Interpolating in the repulsion: masses 2, 1 and ∞ and charges −1, −1.1 and 1.1

In the 3D continuum (ħ = 1), three particles with masses 2, 1 and ∞ and charges −1, −1.1 and 1.1 have
H = p₁²/4 + p₂²/2 + 1.1/r₁₂ − 1.1/r₁₃ − 1.21/r₂₃.
E is the bottom of the spectrum, with particle 3 fixed.

Final and intermediate bounds are rounded outwards (lower ones down, upper ones up), with their coefficients rounded in the safe direction. Gaps come from the printed bounds.

1. Bazley's bound. Without 1.1/r₁₂ the ground state is exp(−2.2r₁₃ − 1.21r₂₃), at −1.21 − 0.73205 = −1.94205, and the next level is 0.5490375 higher. That alone gives E ≥ −1.9421. The bare ground state has ⟨r₁₂⟩ = 3/4.4 + 3/2.42 − (3·2.2² + 7·2.2·1.21 + 3·1.21²)/(2·3.41³) ≤ 1.449, so by Cauchy–Schwarz 1.1/r₁₂ is at least 1.1/1.449 times its projector. That lifts this one state and leaves the next level where it is.
E ≥ −1.94205 + min(1.1/1.449, 0.5490375) ≥ −1.3931. Let E(c) be the energy with c/r₁₂ as the repulsion. The same value −1.3930125 already bounds E(0.796), since 0.5490375·1.449 ≤ 0.796, so the rest of the repulsion has gone unused.

2. A coupling at which nothing binds. Below the threshold, the deeper atom's energy, E(c) would be an eigenvalue (HVZ theorem), with an eigenfunction ψ. Following Lieb, take the inner product of its equation with r₁₃ψ. The p₁² term is positive by Hardy's inequality, particle 2's atom minus E(c) is positive, and particle 1's attraction gives minus its coupling. Adding the same for r₂₃ψ, c⟨(r₁₃ + r₂₃)/r₁₂⟩ is less than the sum of the attractive couplings, and it is at least c by the triangle inequality. At c = 1.1 + 1.21 = 2.31 no eigenvalue can lie below the threshold, so E(2.31) = −1.21.

3. Chords. E(c) is an infimum of linear functions, so it lies above its chords. More is true: after the best dilation a state has √(−⟨H⟩) = (net attraction)/(2√(kinetic energy)), which is linear in c, so their supremum √(−E) is convex and lies below its chords.
On the chord from c = 0 to 2.31, E = E(1.1) gives the far end the weight 1.1/2.31 = 10/21:
E ≥ −(11/21)·1.94205 − (10/21)·1.21 ≥ −1.5935,
E ≥ −((11/21)·√1.94205 + (10/21)·√1.21)² ≥ −1.5720.
On the chord from c = 0.796 to 2.31, E = E(1.1) gives the far end the weight (1.1 − 0.796)/(2.31 − 0.796) = 152/757:
E ≥ −(605/757)·1.3930125 − (152/757)·1.21 ≥ −1.3563,
E ≥ −((605/757)·√1.3930125 + (152/757)·√1.21)² ≥ −1.3553.

4. A trial state. Any state's mean energy bounds E from above. Put r₁₂ = x + y, r₁₃ = x + z, r₂₃ = y + z, with volume r₁₂r₁₃r₂₃ dx dy dz. For the weight exp(−αx − βy − γz), let Π = αβγ. In units of 1/Π³, the overlap (the integral of 1) is 2(α + β + γ)(αβ + αγ + βγ) − 4Π, and the integral of 1/r₁₂ is 2α²β² + (α + β + γ)Π. By parts, ψ = e^(−F) has ⟨p²⟩ = ⟨∇²F⟩/2. Between two exponentials with exponents a, b and a′, b′ at a particle, its p² gives (a + b)(a′ + b′) − (ab′ + a′b)(1 − cos θ), with θ the angle there, and the integral of 1 − cos θ₁ is 4α²(β + γ). Take ψ = φ + χ/2, with φ = exp(−11r₁₃ − r₂₃) and χ = exp(3r₁₂ − 8r₁₃ − 8r₂₃).
φ² has (α, β, γ) = (22, 2, 24), Π = 1056 and overlap 2·48·620 − 4·1056 = 55296. 1/r₁₂ gives 2·44² + 50688 = 54560, 1/r₁₃ gives 2·528² + 50688 = 608256 and 1/r₂₃ gives 2·48² + 50688 = 55296.
Then p₁² gives 11·608256 = 6690816 and p₂² gives 55296. The kinetic energy is (1/4)·6690816 + (1/2)·55296 = 1700352 and the net attraction is −1.1·54560 + 1.1·608256 + 1.21·55296 = 675973.76.
φχ has (α, β, γ) = (16, 6, 28), Π = 2688 and overlap 2·50·712 − 4·2688 = 60448. 1/r₁₂ gives 2·96² + 134400 = 152832, 1/r₁₃ gives 2·448² + 134400 = 535808 and 1/r₂₃ gives 2·168² + 134400 = 190848. The three 1 − cos θ give 34816, 6336 and 68992.
Then p₁² gives 55·60448 + 33·34816 = 4473568 and p₂² gives 5·60448 + 3·6336 = 321248. The kinetic energy is (1/4)·4473568 + (1/2)·321248 = 1279016 and the net attraction is −1.1·152832 + 1.1·535808 + 1.21·190848 = 652199.68.
χ² has (α, β, γ) = (10, 10, 32), Π = 3200 and overlap 2·52·740 − 4·3200 = 64160. 1/r₁₂ gives 2·100² + 166400 = 186400, 1/r₁₃ gives 2·320² + 166400 = 371200 and 1/r₂₃ gives 2·320² + 166400 = 371200.
Then p₁² gives −3·186400 + 8·371200 = 2410400 and p₂² gives −3·186400 + 8·371200 = 2410400. The kinetic energy is (1/4)·2410400 + (1/2)·2410400 = 1807800 and the net attraction is −1.1·186400 + 1.1·371200 + 1.21·371200 = 652432.
Relative to φ², the other two have the weights (11/28)³ ≈ 0.06063229 and (1/4)·(33/100)³ = 0.00898425. The sums are about 59537.5 for the norm, 1794140 for the kinetic energy and 721380 for the attraction.
Multiplying the exponents by λ gives ⟨H⟩ ≤ 30.1347λ² − 12.1163λ. At λ ≈ 0.2010, E ≤ −12.1163²/(4·30.1347) ≤ −1.2179.

Result: −1.3553 ≤ E ≤ −1.2179. Relative to the threshold's magnitude, 1.21, the gaps are 59.9% (no repulsion), 14.5% (Bazley), 31.0% (chord from 0), 29.3% (its square-root form), 11.4% (chord from 0.796) and 11.4% (square-root chord from 0.796). A large basis gives −1.2197 (uncertified), 0.1356 above the lower bound and 0.0018 below the upper. The last particle's binding energy is between 0.0079 and 0.1453.

Second case. Three particles with masses 2, 1 and ∞ and charges −1, −1.2 and 1.1 have
H = p₁²/4 + p₂²/2 + 1.2/r₁₂ − 1.1/r₁₃ − 1.32/r₂₃.

1. Bazley's bound. Without 1.2/r₁₂ the ground state is exp(−2.2r₁₃ − 1.32r₂₃), at −1.21 − 0.8712 = −2.0812, and the next level is 0.6534 higher. That alone gives E ≥ −2.0812. The bare ground state has ⟨r₁₂⟩ = 3/4.4 + 3/2.64 − (3·2.2² + 7·2.2·1.32 + 3·1.32²)/(2·3.52³) ≤ 1.359, so by Cauchy–Schwarz 1.2/r₁₂ is at least 1.2/1.359 times its projector.
E ≥ −2.0812 + min(1.2/1.359, 0.6534) = −1.4278. The same value −1.4278 already bounds E(0.888), since 0.6534·1.359 ≤ 0.888, so the rest of the repulsion has gone unused.

2. A coupling at which nothing binds. At c = 1.1 + 1.32 = 2.42 no eigenvalue can lie below the threshold, so E(2.42) = −1.21.

3. Chords.
On the chord from c = 0 to 2.42, E = E(1.2) gives the far end the weight 1.2/2.42 = 60/121:
E ≥ −(61/121)·2.0812 − (60/121)·1.21 = −1.6492,
E ≥ −((61/121)·√2.0812 + (60/121)·√1.21)² ≥ −1.6199.
On the chord from c = 0.888 to 2.42, E = E(1.2) gives the far end the weight (1.2 − 0.888)/(2.42 − 0.888) = 78/383:
E ≥ −(305/383)·1.4278 − (78/383)·1.21 ≥ −1.3835,
E ≥ −((305/383)·√1.4278 + (78/383)·√1.21)² ≥ −1.3820.

4. A trial state. Take ψ = φ + 0.9χ, with φ = exp(−9r₁₃ − r₂₃) and χ = exp(3r₁₂ − 8r₁₃ − 7r₂₃).
φ² has (α, β, γ) = (18, 2, 20), Π = 720 and overlap 2·40·436 − 4·720 = 32000. 1/r₁₂ gives 2·36² + 28800 = 31392, 1/r₁₃ gives 2·360² + 28800 = 288000 and 1/r₂₃ gives 2·40² + 28800 = 32000.
Then p₁² gives 9·288000 = 2592000 and p₂² gives 32000. The kinetic energy is (1/4)·2592000 + (1/2)·32000 = 664000 and the net attraction is −1.2·31392 + 1.1·288000 + 1.32·32000 = 321369.6.
φχ has (α, β, γ) = (14, 5, 25), Π = 1750 and overlap 2·44·545 − 4·1750 = 40960. 1/r₁₂ gives 2·70² + 77000 = 86800, 1/r₁₃ gives 2·350² + 77000 = 322000 and 1/r₂₃ gives 2·125² + 77000 = 108250. The three 1 − cos θ give 23520, 3900 and 47500.
Then p₁² gives 45·40960 + 27·23520 = 2478240 and p₂² gives 4·40960 + 3·3900 = 175540. The kinetic energy is (1/4)·2478240 + (1/2)·175540 = 707330 and the net attraction is −1.2·86800 + 1.1·322000 + 1.32·108250 = 392930.
χ² has (α, β, γ) = (10, 8, 30), Π = 2400 and overlap 2·48·620 − 4·2400 = 49920. 1/r₁₂ gives 2·80² + 115200 = 128000, 1/r₁₃ gives 2·300² + 115200 = 295200 and 1/r₂₃ gives 2·240² + 115200 = 230400.
Then p₁² gives −3·128000 + 8·295200 = 1977600 and p₂² gives −3·128000 + 7·230400 = 1228800. The kinetic energy is (1/4)·1977600 + (1/2)·1228800 = 1108800 and the net attraction is −1.2·128000 + 1.1·295200 + 1.32·230400 = 475248.
Relative to φ², the other two have the weights 1.8·(72/175)³ ≈ 0.1253591 and 0.81·(3/10)³ = 0.02187. The sums are about 38226.5 for the norm, 776920 for the kinetic energy and 381021 for the attraction.
Multiplying the exponents by λ gives ⟨H⟩ ≤ 20.3242λ² − 9.96745λ. At λ ≈ 0.2452, E ≤ −9.96745²/(4·20.3242) ≤ −1.2220.

Result: −1.3820 ≤ E ≤ −1.2220. Relative to the threshold's magnitude, 1.21, the gaps are 71.0% (no repulsion), 17.0% (Bazley), 35.3% (chord from 0), 32.9% (its square-root form), 13.3% (chord from 0.888) and 13.2% (square-root chord from 0.888). A large basis gives −1.2243 (uncertified). The last particle's binding energy is between 0.012 and 0.172.